Replacing the long-range repulsion in a C₁₂H₁₂ non-Kekulé diradical with one square by a short-range lower bound

The molecule is C₁₂H₁₂, with the SMILES [CH2]C([CH2])=CC1=CC(C=CC=C)=C1. Its 12 carbons, numbered in that order, have one π orbital each, and the 12 bonds are 1–2–3, 4–5–…–11, 2–4, 5–12 and 7–12. The Hamiltonian is H = −t Σ hᵢⱼ + U Σ nᵢ↑nᵢ↓ + Σ Vᵢⱼ(nᵢ − 1)(nⱼ − 1), where hᵢⱼ = Σσ (c†ᵢσ cⱼσ + h.c.) hops along a bond. Here t = 2.4 eV and U = 11.26 eV. The geometry is idealized as flat, with bonds of 1.4 Å, regular rings, radial bonds from the rings and 120° angles in the chains; 1–2–4–5, 2–4–5–6, 12–7–8–9, 7–8–9–10 and 8–9–10–11 are trans. The last sum has each pair of atoms once. At r Å apart, Vᵢⱼ is Ohno's form U/√(1 + (Ur/14.4)²) rounded to 0.01 eV, which at the shortest distances gives 7.59 eV at 1.40 Å, 6.11 eV at 1.98 Å and 5.25 eV at 2.425 Å.

E₀ is the lowest energy of this finite Pariser–Parr–Pople model with 12 π electrons. How much of the repulsion can a short-range model keep, while staying below it as an operator?

Bounds are rounded outwards (lower ones down, upper ones up), and the uniform repulsion W is rounded down. Errors come from the printed numbers.

Up to one-body terms the repulsion is ½Σᵢⱼ Vᵢⱼnᵢnⱼ, with Vᵢᵢ = U. Some of its rows are:
atom 1: 11.26, 7.59, 5.25, 5.25, 3.67, 2.79, 2.50, 2.03, 1.79, 1.53, 1.38, 3.08
atom 2: 7.59, 11.26, 7.59, 7.59, 5.25, 3.60, 3.24, 2.50, 2.13, 1.79, 1.58, 4.30
atom 3: 5.25, 7.59, 11.26, 5.25, 4.68, 3.30, 3.31, 2.61, 2.15, 1.83, 1.58, 4.70
atom 4: 5.25, 7.59, 5.25, 11.26, 7.59, 4.99, 3.98, 2.91, 2.50, 2.03, 1.79, 4.99
atom 5: 3.67, 5.25, 4.68, 7.59, 11.26, 7.59, 6.11, 3.98, 3.24, 2.50, 2.13, 7.59
atom 6: 2.79, 3.60, 3.30, 4.99, 7.59, 11.26, 7.59, 4.99, 4.30, 3.08, 2.60, 6.11

Put xᵢ = nᵢ − 1, so that Σxᵢ = 0; all eigenvalues below are on such neutral vectors. If V − W is positive semidefinite on them, dropping ½x·(V − W)x can only lower the energy. This is Onsager's argument, and it leaves the repulsion W and a one-body potential. The simpler model's ground state, tried in the full H, also gives an upper bound. A uniform on-site W can be as large as V's least eigenvalue, 1.822 eV, whose charge pattern is (0.02, −0.17, 0.02, 0.27, −0.52, 0.39, −0.50, 0.25, −0.15, 0.04, −0.03, 0.38). With W = 1.82 eV, the dropped term's mean in H's numerical ground state is spread over V's eigenvectors as follows.

eigenvalue v | ⟨x²⟩ along it | ½(v − 1.82)⟨x²⟩
1.822 | 0.6021 | 0.001
2.136 | 0.5935 | 0.094
2.532 | 0.5856 | 0.208
2.917 | 0.4948 | 0.271
4.038 | 0.4647 | 0.515
4.744 | 0.2916 | 0.426
5.789 | 0.2500 | 0.496
6.496 | 0.2459 | 0.575
8.500 | 0.1673 | 0.559
15.589 | 0.0811 | 0.558
23.299 | 0.0384 | 0.412

A small semidefinite program then chooses, for each of three ranges, a W that is positive semidefinite on neutral vectors and makes that mean nearly least, and V − W ⪰ 0 is checked exactly after rounding. The longest-ranged W is not shown. The table has each entry where some W isn't 0.

atom or pair | V | W on-site | W up to one bond
1 | 11.26 | 6.04 | 4.91
2 | 11.26 | 0.34 | 3.91
3 | 11.26 | 5.14 | 5.58
4 | 11.26 | 3.64 | 4.31
5 | 11.26 | 0.49 | 3.35
6 | 11.26 | 2.80 | 4.68
7 | 11.26 | 0.46 | 3.58
8 | 11.26 | 2.78 | 4.21
9 | 11.26 | 2.24 | 2.79
10 | 11.26 | 1.48 | 4.80
11 | 11.26 | 4.92 | 7.55
12 | 11.26 | 2.98 | 3.54
1–2 | 7.59 | 0 | 1.08
2–3 | 7.59 | 0 | 1.46
2–4 | 7.59 | 0 | 1.20
4–5 | 7.59 | 0 | 1.14
5–6 | 7.59 | 0 | 1.19
5–12 | 7.59 | 0 | 0.80
6–7 | 7.59 | 0 | 1.04
7–8 | 7.59 | 0 | 1.39
7–12 | 7.59 | 0 | 0.87
8–9 | 7.59 | 0 | 0.63
9–10 | 7.59 | 0 | 0.54
10–11 | 7.59 | 0 | 2.77

Each interacting model's energy is certified by Barta's inequality in Lieb's cone of spin-reflection-positive states, in about 13 s. The best determinant found, with Sᶻ = 1, gives −22.308 eV, which is 1.297 eV above the last row's upper bound. Errors are measured from that bound, as shares of this correlation energy.

W | largest eigenvalue of V − W | dropped term's mean in H's state | Σ⟨nᵢ↑nᵢ↓⟩ in the simpler model | E₀ ≥ | E₀ ≤ | lower bound's error
none (Hartree) | 23.30 | 7.588 | degenerate | −33.265 | – | 745%
uniform on-site | 21.48 | 4.115 | 2.39 | −28.588 | −22.429 | 384%
on-site | 20.55 | 2.900 | 2.19 | −27.070 | −22.821 | 267%
up to one bond | 16.66 | 1.555 | 2.09 | −25.363 | −23.336 | 136%
up to two bonds | 9.51 | 0.690 | 1.99 | −24.343 | −23.548 | 57%
all of V | 0.00 | 0.000 | 1.91 | −23.606 | −23.605 | –

Cutting V off in the fluctuations x, while keeping the one-body potential, isn't safe. Taking U alone or U and the bonds' Vᵢⱼ as W leaves least eigenvalues of −9.44 and −11.03 eV in V − W, and gives energies of about −13.880 and −31.097 eV, the first of which is above E₀.